A quadrilateral in the magnetic field B = 8

The vertices are (0, 0), (1, 0), (3, 1) and (2, 2). Bound the lowest eigenvalue λ₁ of the continuum (−i∇ − A)², with curl A = B and hard walls.

Bounds, including that on |A|, are rounded outwards (lower ones down, upper ones up). Percentages come from the printed bounds.

The flux is 8×2.5/2π = 3.18 quanta. Take A = B(0.2x − 0.6y + 0.3, 0.4x − 0.2y − 0.5).

corner | A/B | squared
(0, 0) | (0.3, −0.5) | 0.34
(1, 0) | (0.5, −0.1) | 0.26
(3, 1) | (0.3, 0.5) | 0.34
(2, 2) | (−0.5, −0.1) | 0.26

So |A| ≤ 0.584B, and by the triangle inequality no √λₙ moves faster than 0.584 per unit of B. If the bound so carried for level n exceeds Ritz value n − 1, Lehmann–Goerisch restores tight lower bounds below n. Each step thus spends at least one level. At B = 0, where Lehmann–Goerisch starts the chain from Liu's bound on a higher level, 10.932 ≤ λ₁ ≤ 10.933. Each row carries one bound to the next field, checks it against the Ritz value below it, and encloses λ₁ there.

at the old B | new B | carried bound | Ritz | λ₁
λ₂₀ ≥ 130.9 | 0.2 | (√130.9 − 0.1168)² ≥ 128.2 | λ₁₉ ≤ 126.4 | 10.93 to 10.94
λ₁₉ ≥ 125.3 | 1 | (√125.3 − 0.4672)² ≥ 115.0 | λ₁₈ ≤ 113.8 | 10.96 to 10.97
λ₁₇ ≥ 112.2 | 1.1 | (√112.2 − 0.0584)² ≥ 110.9 | λ₁₆ ≤ 108.9 | 10.96 to 10.97
λ₁₆ ≥ 107.9 | 1.2 | (√107.9 − 0.0584)² ≥ 106.6 | λ₁₅ ≤ 105.5 | 10.97 to 10.98
λ₁₅ ≥ 104.5 | 2.05 | (√104.5 − 0.4964)² ≥ 94.59 | λ₁₄ ≤ 93.40 | 11.05 to 11.06
λ₁₄ ≥ 92.67 | 2.5 | (√92.67 − 0.2628)² ≥ 87.67 | λ₁₃ ≤ 87.29 | 11.11 to 11.12
λ₁₂ ≥ 86.11 | 3.45 | (√86.11 − 0.5548)² ≥ 76.12 | λ₁₁ ≤ 75.73 | 11.27 to 11.28
λ₁₁ ≥ 75.20 | 4 | (√75.20 − 0.3212)² ≥ 69.73 | λ₁₀ ≤ 69.43 | 11.39 to 11.40
λ₁₀ ≥ 69.14 | 4.1 | (√69.14 − 0.0584)² ≥ 68.17 | λ₉ ≤ 67.76 | 11.41 to 11.42
λ₉ ≥ 67.46 | 4.9 | (√67.46 − 0.4672)² ≥ 60.00 | λ₈ ≤ 59.70 | 11.61 to 11.62
λ₈ ≥ 59.52 | 5.65 | (√59.52 − 0.438)² ≥ 52.95 | λ₇ ≤ 52.61 | 11.84 to 11.85
λ₇ ≥ 52.46 | 6.35 | (√52.46 − 0.4088)² ≥ 46.70 | λ₆ ≤ 46.29 | 12.07 to 12.08
λ₆ ≥ 46.21 | 7.1 | (√46.21 − 0.438)² ≥ 40.44 | λ₅ ≤ 39.90 | 12.35 to 12.36
λ₅ ≥ 39.86 | 7.9 | (√39.86 − 0.4672)² ≥ 34.17 | λ₄ ≤ 33.84 | 12.69 to 12.70
λ₄ ≥ 33.75 | 8 | (√33.75 − 0.0584)² ≥ 33.07 | λ₃ ≤ 25.45 | 12.7337 to 12.7338

After 15 steps with 656 quintic functions (4.3 s), 12.7337 ≤ λ₁ ≤ 12.7338, a width of 0.0056% of the magnetic shift, which is about 12.7338 − 10.932 = 1.8018. Also 18.37 ≤ λ₂ ≤ 18.38 and 25.43 ≤ λ₃ ≤ 25.45. The Landau bound λ₁ ≥ B reaches 63% of λ₁, and the diamagnetic bound, which is the field-free 10.932, reaches 86%. Uncertified, the field-free state has the position covariance C ≈ [0.102, 0.0418; 0.0418, 0.0689], so its shift B² det C/tr C ≈ 1.98 in the best linear gauge is 1.10 times the true one.